Rydberg blockade on a 6×5 array, at detuning Δ = 6

30 atoms sit on a square grid of spacing 1:
  1  2  3  4  5
  6  7  8  9 10
 11 12 13 14 15
 16 17 18 19 20
 21 22 23 24 25
 26 27 28 29 30
A radius of 1.6 blockades 89 pairs. No such pair may be doubly excited. In units of half the Rabi frequency, H = −Σ σˣᵢ − Δk on the allowed configurations, where k counts excited atoms and Δ = 6. Bound the lowest energy E₀.

Bounds, including those on Hψ/ψ, ⟨k⟩ and the cliques' levels, are rounded outwards (lower ones down, upper ones up). Widths come from the printed bounds.

Keeping the blockade only inside the cliques {1,2,6,7}, {3,8}, {4,5,9,10}, {11,12,16,17}, {13,14,18,19}, {15,20}, {21,26}, {22,23,27,28}, {24,25,29,30} enlarges the space, which can only lower the energy. Each clique is then a superatom whose drive grows as √size, with lowest level −(6 + √(36 + 4×4))/2 > −6.606 and −(6 + √(36 + 4×2))/2 > −6.317, so E₀ ≥ −6×6.606 − 3×6.317 = −58.587.

Off-diagonal elements are ≤ 0, so E₀ ≥ min Hψ/ψ for any ψ > 0 (Barta). The N(k) configurations with k excitations leave at most F(k) atoms free to be excited. Take ψ = 1.95ᵏ. Then Hψ/ψ (last column) is lowest for an excited set that leaves the most free:
k | N | such a set | its free atoms | F | −k/1.95 − 6k − 1.95F ≥
0 | 1 | {} | {1…30} | 30 | −58.5
1 | 30 | {1} | {3,4,5,8…30} | 26 | −57.22
2 | 346 | {1,3} | {5,10…30} | 22 | −55.93
3 | 1976 | {1,3,5} | {11…30} | 20 | −58.54
4 | 6014 | {1,3,5,11} | {13,14,15,18…30} | 16 | −57.26
5 | 9856 | {1,3,5,11,13} | {15,20…30} | 12 | −55.97
6 | 8544 | {1,3,5,11,13,15} | {21…30} | 10 | −58.58
7 | 3760 | {1,3,5,11,13,15,21} | {23,24,25,28,29,30} | 6 | −57.29
8 | 796 | {1,3,5,11,13,15,21,23} | {25,30} | 2 | −56.01
9 | 64 | {1,3,5,11,13,15,21,23,25} | {} | 0 | −58.62
So this ψ gives E₀ ≥ −58.62. From above, ψ = 8.1ᵏ weights the rows by N×65.61ᵏ, mostly k = 7 (1.1%), k = 8 (15.7%) and k = 9 (83.1%). The unrounded weights give ⟨k⟩ ≥ 8.818, so E₀ ≤ −(6 + 2/8.1)⟨k⟩ ≤ −55.08.

Now let ψ be any function of k. Barta gives E₀ ≥ −57.41 if every ratio r(k) = ψ(k+1)/ψ(k) has F(k)r(k) ≤ 57.41 − 6k − k/r(k−1). Rounding each down:
  r(0) = 57.41/30 → 1.913
  r(1) = (57.41 − 6 − 1/1.913)/26 → 1.957
  r(2) = (57.41 − 12 − 2/1.957)/22 → 2.017
  r(3) = (57.41 − 18 − 3/2.017)/20 → 1.896
  r(4) = (57.41 − 24 − 4/1.896)/16 → 1.956
  r(5) = (57.41 − 30 − 5/1.956)/12 → 2.071
  r(6) = (57.41 − 36 − 6/2.071)/10 → 1.851
  r(7) = (57.41 − 42 − 7/1.851)/6 → 1.938
  r(8) = (57.41 − 48 − 8/1.938)/2 → 2.641
and finally 57.41 − 54 − 9/2.641 ≈ 0.0022 ≥ 0. This is a tridiagonal eigenproblem with squared off-diagonals (k+1)F(k) = 30, 52, 66, 80, 80, 72, 70, 48, 18. Rayleigh's upper bound replaces F(k) by its mean (k+1)N(k+1)/N(k), giving 30, 2²×346/30 ≈ 46.1, 3²×1976/346 ≈ 51.4, 4²×6014/1976 ≈ 48.7, 5²×9856/6014 ≈ 41.0, 6²×8544/9856 ≈ 31.2, 7²×3760/8544 ≈ 21.6, 8²×796/3760 ≈ 13.5, 9²×64/796 ≈ 6.51.

Or each excited atom brings its own factor:
atoms | neighbours | factor | true occupation ≈
1, 5, 26, 30 | 1: {2,6,7} | 2.98 | 0.83
2, 4, 27, 29 | 2: {1,3,6,7,8} | 0.29 | <0.0001
3, 28 | 3: {2,4,7,8,9} | 2.98 | 0.83
6, 10, 21, 25 | 6: {1,2,7,11,12} | 2.98 | 0.13
11, 15, 16, 20 | 11: {6,7,12,16,17} | 2.98 | 0.48
7, 9, 22, 24 | 7: {1,2,3,6,8,11,12,13} | 0.29 | <0.0001
8, 23 | 8: {2,3,4,7,9,12,13,14} | 2.98 | 0.13
12, 14, 17, 19 | 12: {6,7,8,11,13,16,17,18} | 0.29 | <0.0001
13, 18 | 13: {7,8,9,12,14,17,18,19} | 2.98 | 0.48
Of the 31,387 configurations, none is worse than the first of these three:
  none excited, all free: −18×2.98 − 12×0.29 ≥ −57.120
  {1,3,5} excited, {11…30} free: −18 − 3/2.98 − 12×2.98 − 8×0.29 ≥ −57.087
  {1,3,5,11,13,15} excited, {21…30} free: −36 − 6/2.98 − 6×2.98 − 4×0.29 ≥ −57.054
So E₀ ≥ −57.120, against −58.62 with one factor.

Barta's and Rayleigh's bounds, each optimized separately, with parameters counted after symmetry and widths relative to the 2.2216 that driving provably gains below −54:
  ψ(k), from the two tridiagonal eigenvalues (9 parameters): [−57.4088, −55.0939], 104%
  a factor per excited atom (9 parameters, 0.2 s): [−57.0226, −56.1094], 41%
  × a function of k (17 parameters, 0.4 s): [−56.8902, −56.1097], 35%
  × a factor per free atom (25 parameters, 1 s): [−56.2738, −56.2130], 2.7%
  × pair factors at distance 2 in the blockade graph (55 parameters, 9 s): [−56.2541, −56.2132], 1.8%
  eigenvector (all 31,387 configurations, 0.1 s): [−56.2217, −56.2216]

Eigenvectors also give E₀ ≥ −54.0611 at Δ = 5.75 and −58.3888 at 6.25. By concavity in Δ, the ground state's ⟨k⟩ lies between 4(56.2216 − 54.0611) = 8.642 and 4(58.3888 − 56.2216) = 8.6688. So a measurement finds one of the 64 maximum independent sets with probability ≥ ⟨k⟩ − 8 ≥ 0.642 (numerically 0.70).